Local-energy lower bounds in the S sector of charges −1, −1, +1 with masses 4, 1, 6

Particles 1, 2 and 3 have charges −1, −1, +1 and masses 4, 1, 6, and move in continuous space. With ħ = 1,
H = p₁²/8 + p₂²/2 + p₃²/12 − 1/r₁ − 1/r₂ + 1/r₁₂,
where r₁ and r₂ are measured from particle 3 and p₃ = −p₁ − p₂.
The S sector has L = 0 and even parity. Its continuum starts at E∞ = −1.2, the 1s energy of the pair (1, 3), whose reduced mass is 2.4. Bound the bottom E₁ of its spectrum from below without knowing any higher level, with gaps relative to |E∞|.

Bounds are rounded outwards (lower ones down, upper ones up). Gaps come from the printed numbers, as does the final percentage, which is rounded up.

Barta's inequality. Take φ = exp(−S), which needn't be normalizable. Writing ψ = φf gives ⟨H⟩ = ∫ |φ|² Σᵢ|∇ᵢf|²/(2mᵢ) + ⟨Hφ/φ⟩, so E₁ is at least the infimum of the local energy Hφ/φ = V + Σᵢ(ΔᵢS − |∇ᵢS|²)/(2mᵢ). The poles of the potential V cancel if S's slope in each distance is exactly that pair's reduced mass times its attraction, here 2.4 × 1, (6/7) × 1 and −0.8 × 1. That gives S₀ = 2.4r₁ + (6/7)r₂ − 0.8r₁₂ and, with θᵢ the angle at particle i,
Hφ/φ = −71/35 + 0.48 cos θ₁ + (24/35) cos θ₂ − (12/35) cos θ₃.
This is least on a straight line, since a stationary triangle would need all three cosines' coefficients to share a strict sign. With particle 1, 2 or 3 in the middle it is −379/175, −451/175 or −0.52, so E₁ ≥ −451/175. Dropping the repulsion and p₃² gives −2.5, which is better. From above, 126 Hylleraas terms reach only −1.1999409, so the bound is E₁ ≤ E∞ ≤ −1.2000000.

Cubic corrections. Take S = S₀ + P/(ℓ² + r₁² + r₂²) with ℓ = 2, where the cubic P leaves those slopes unchanged wherever two particles meet. Hφ/φ is concave in P, so the best P solves a convex problem. Its terms were dropped one at a time, always the one least missed on a sample of triangles. The table admits them in the reverse order, and gives the best bound so far:
term added | E₁ ≥ | gap/|E∞|
r₁₂² | −451/175 | 1.1
r₂(r₁² − r₁₂²) | −451/175 | 1.1
r₁³ | −2.35 | 0.96
r₂³ | −1.832 | 0.53
r₁(r₂² − r₁₂²) | −1.682 | 0.40
r₁₂³ | −1.622 | 0.35
[r₁r₂(r₁ + r₂ − r₁₂) + r₁₂(r₁² + r₂²)/2] | −1.46 | 0.22
r₂² | −1.442 | 0.20
r₁² | −1.426 | 0.19
r₁₂(r₁² − r₂²) | −1.416 | 0.18
With all the terms, ℓ = 0.3 gives −1.555, ℓ = 0.7 gives −1.467 and ℓ = 6 gives −1.643.

Certificates. Clearing denominators turns Hφ/φ − E into a polynomial of degree 11, and its Bernstein coefficients are checked to be nonnegative on boxes of size and shape that cover all triangles, however large. With P's coefficients rounded, which can cost a little,
P = 1.1r₁₂² − r₁³ − 0.51r₂³ − 0.51r₂(r₁² − r₁₂²) proves E₁ ≥ −1.848;
P = 1.1r₁₂² − 0.33r₁³ − 0.39r₂³ − 0.2r₁(r₂² − r₁₂²) − 0.31r₂(r₁² − r₁₂²) proves E₁ ≥ −1.693;
P = 0.345r₂² + 0.978r₁₂² − 1.25r₁³ − 1.01r₂³ − 0.689r₁₂³ − 0.956r₁(r₂² − r₁₂²) − 1.13r₂(r₁² − r₁₂²) + 1.14[r₁r₂(r₁ + r₂ − r₁₂) + r₁₂(r₁² + r₂²)/2] proves E₁ ≥ −1.444. On a few triangles, the local energy of S₀ compares as follows with that for the last P, whose three parts use the unrounded slopes:
r₁, r₂, r₁₂ | Hφ/φ for S₀ | S's three slopes | V | terms linear in S | quadratic term | Hφ/φ
0.7, 1.4, 1.4 | −1.39 | 2.21, 0.487, 0.0170 | −1.43 | 1.49 | −1.21 | −1.15
0.7, 1.4, 2.1 | −0.52 | 2.36, 0.759, −0.0672 | −1.67 | 1.71 | −1.11 | −1.07
1.4, 0.7, 0.7 | −2.58 | 1.57, 0.827, −0.239 | −0.71 | 1.50 | −1.27 | −0.48
1.4, 2.1, 2.8 | −1.01 | 1.96, 0.402, 0.197 | −0.833 | 0.505 | −1.023 | −1.351
1.4, 7, 7 | −1.34 | 2.41, −0.193, 0.287 | −0.71 | 0.68 | −1.24 | −1.27
2.1, 2.8, 3.5 | −1.19 | 1.73, 0.273, 0.308 | −0.55 | 0.25 | −0.87 | −1.17
3.5, 1.4, 2.8 | −2.02 | 1.02, 0.944, 0.264 | −0.64 | 0.94 | −0.87 | −0.57
4.2, 5.6, 7 | −1.19 | 1.67, 0.191, 0.301 | −0.2738 | 0.0761 | −0.7777 | −0.9754

What holds the cubic bound down at ℓ = 2. The dual optimum (uncertified) is a distribution over the triangles where Hφ/φ is least. Each row merges nearby triangles and shows the heaviest:
weight | r₁, r₂, r₁₂
53% | 0.95, 2.42, 3.00
19% | ≈ 0, 1.97, 1.97 (flat)
13% | infinitely large, as 1.00 : 1.00 : ≈ 0 (flat)
9% | 0.465, 0.465, ≈ 0 (flat)
5% | infinitely large, as 1.00 : ≈ 0 : 1.00 (flat)
1% | 1.00, ≈ 0, 1.00 (flat)
< 1% | all others

Higher degrees. Take S = S₀ + P/(ℓ² + r₁² + r₂²)ⁿ, with P of degree 2n + 1 and ℓ from a coarse scan:
n | coefficients | ℓ | E₁ ≥ | gap/|E∞| | seconds
1 | 10 | 2 | −1.416 | 0.18 | 0.7
2 | 40 | 2 | −1.200935 | 7.8e-4 | 10
3 | 98 | 1 | −1.2000121 | 1.0e-5 | 40
At n = 3 the search stopped at its tolerance, 1e-5 of the energy.
So −1.2000121 ≤ E₁ ≤ −1.2000000. That doesn't decide whether particle 2 binds, but any binding is under 0.0011% of |E∞|.